Bosons with attraction between neighbours on the chain of fused hexagons at filling 1/2

Each site of the infinite chain of fused hexagons (two legs ABAB…, with rungs between the A sites) holds any number of bosons, n = b†b. An A site (1/2 of all) has 2 leg bonds and 1 rung bond, and a B site has 2 leg bonds.
H = −Σ_leg K_ij − 2 Σ_rung K_ij − ¼ Σ_leg n_i n_j − ½ Σ_rung n_i n_j + Σ u_i, with K_ij = b_i†b_j + h.c. and u = 2n(n − 1).
Bound e, the lowest energy per site at mean density ⟨n⟩ = 1/2.

Bounds and percentage ranges are rounded outwards (lower ends down, upper ends up). Gaps and other percentages come from the printed numbers.

Anderson's bound writes H as a sum of overlapping cluster Hamiltonians h, each at least its lowest level. A chemical potential handles the density: replacing u by v = u + 2.8n shifts e by 1.4. Each h conserves N = Σ n, so small N can be diagonalized (levels at or near the minimum are rounded down, to certified floors). For the tail of large N, h is bounded by a sum of one-site floors, since ±K_ij ≤ n_i + n_j, and 2n_i n_j ≤ n_i² + n_j².
A leg bond, from A to B, has h = −K₁₂ − ¼n₁n₂ + ¼v₁ + ½v₂. On |0, 2⟩, |1, 1⟩, |2, 0⟩ it is [4.8, −√2, 0; −√2, 1.85, −√2; 0, −√2, 2.4]. For N = 0…2 the lowest levels are 0, −0.0095, 0.397. For whole n the floor is 0.375n² − 0.8n ≥ 0.6n − 1.3 on A and 0.875n² − 0.6n ≥ 0.6n − 0.325 on B, so h ≥ 0.6N − 1.625, which is at least 0.175 from N = 3 on.
A rung bond has h = −2K₁₂ − ½n₁n₂ + ½(v₁ + v₂). On |1, 1⟩, |2, 0⟩ (symmetrized) it is [2.3, −4; −4, 4.8]. For N = 0…3 the lowest levels are 0, −0.6, −0.6408, 0.021. For whole n the floor is 0.75n² − 1.6n ≥ 0.7n − 1.6 on each end, so h ≥ 0.7N − 3.2, which is at least −0.4 from N = 4 on.
So e ≥ −1.4 − 0.0095 + 1/4 × (−0.6408) ≥ −1.570.

Trial states bound e from above. The best Gutzwiller product of one-site states that was found has probabilities P(0), P(1), … ≈ 0.452, 0.457, 0.086, 0.005, <0.001, … with |⟨b⟩| = 0.77 on A, and 0.669, 0.309, 0.022, <0.001, … with |⟨b⟩| = 0.58 on B. From its unrounded amplitudes, on-site energy 0.253, neighbours' interaction −0.109 and hopping −1.491 give e ≤ −1.347. Products of clusters of 2 and 1 sites, holding all the rung bonds, give −1.360. Matrix-product states of bond dimension 2, 4, 8 and 12 give −1.377, −1.388, −1.390 and −1.390.

In the table, a cluster's bonds first have equal weights within a class, each with its share of its ends. Then each u, n, K_ij and n_i n_j gets its own weight. The chemical potential is optimized for every entry. Sectors up to the listed N (lower for a row's smaller clusters) are certified one by one, on symmetric states, which hold the lowest level by Perron–Frobenius. A star is all the bonds at one site. A double star is a bond and every bond that touches it. A ball of radius 2 has the sites within two steps of one, and their bonds. An asterisk means that the tail's floor is reached, so a higher N could do better. Gaps from the reweighted bounds to −1.390 are relative to T = 1.50, the size of the hopping energy in the matrix-product state.
clusters | sites | N ≤ | states in the largest sector | e ≥ (equal) | e ≥ (reweighted) | gap | seconds
bonds | 2, 2 | 24 | 25 | −1.568 | −1.531 | 9.4% | 0.2
stars | 4, 3 | 17 | 615 | −1.474 | −1.465* | 5.0% | 1
double stars | 5, 6 | 18 | 5273 | −1.438 | −1.427 | 2.5% | 4
hexagons | 6 | 12 | 1596 | −1.423 | −1.423 | 2.2% | 0.2
balls of radius 2 | 8, 7 | 15 | 51942 | −1.431 | −1.415* | 1.7% | 19

For the balls of radius 2, leaving the weights of n, of u or of the bonds unoptimized gives −1.419, −1.420 or −1.423. With all weights free, also making equivalent sites agree on every P(n) up to n = 4 adds nothing visible. Thus −1.415 ≤ e ≤ −1.390, and the Gutzwiller bound is too high by 2.8% to 4.6% of T.

With the hopping scaled by s, using reweighted hexagons:
s | e ≥ | Gutzwiller e ≤ | its largest |⟨b⟩|
1/4 | −0.355 | −0.330 | 0.63
1/2 | −0.687 | −0.635 | 0.71
3/4 | −1.048 | −0.981 | 0.75
5/4 | −1.807 | −1.724 | 0.79
3/2 | −2.196 | −2.108 | 0.80
2 | −2.983 | −2.887 | 0.81
As e is concave in s, the true hopping energy at s = 1 is at least (−2.983 + 1.39)/1 = −1.593 and at most (−1.39 + 0.687)/0.5 = −1.406.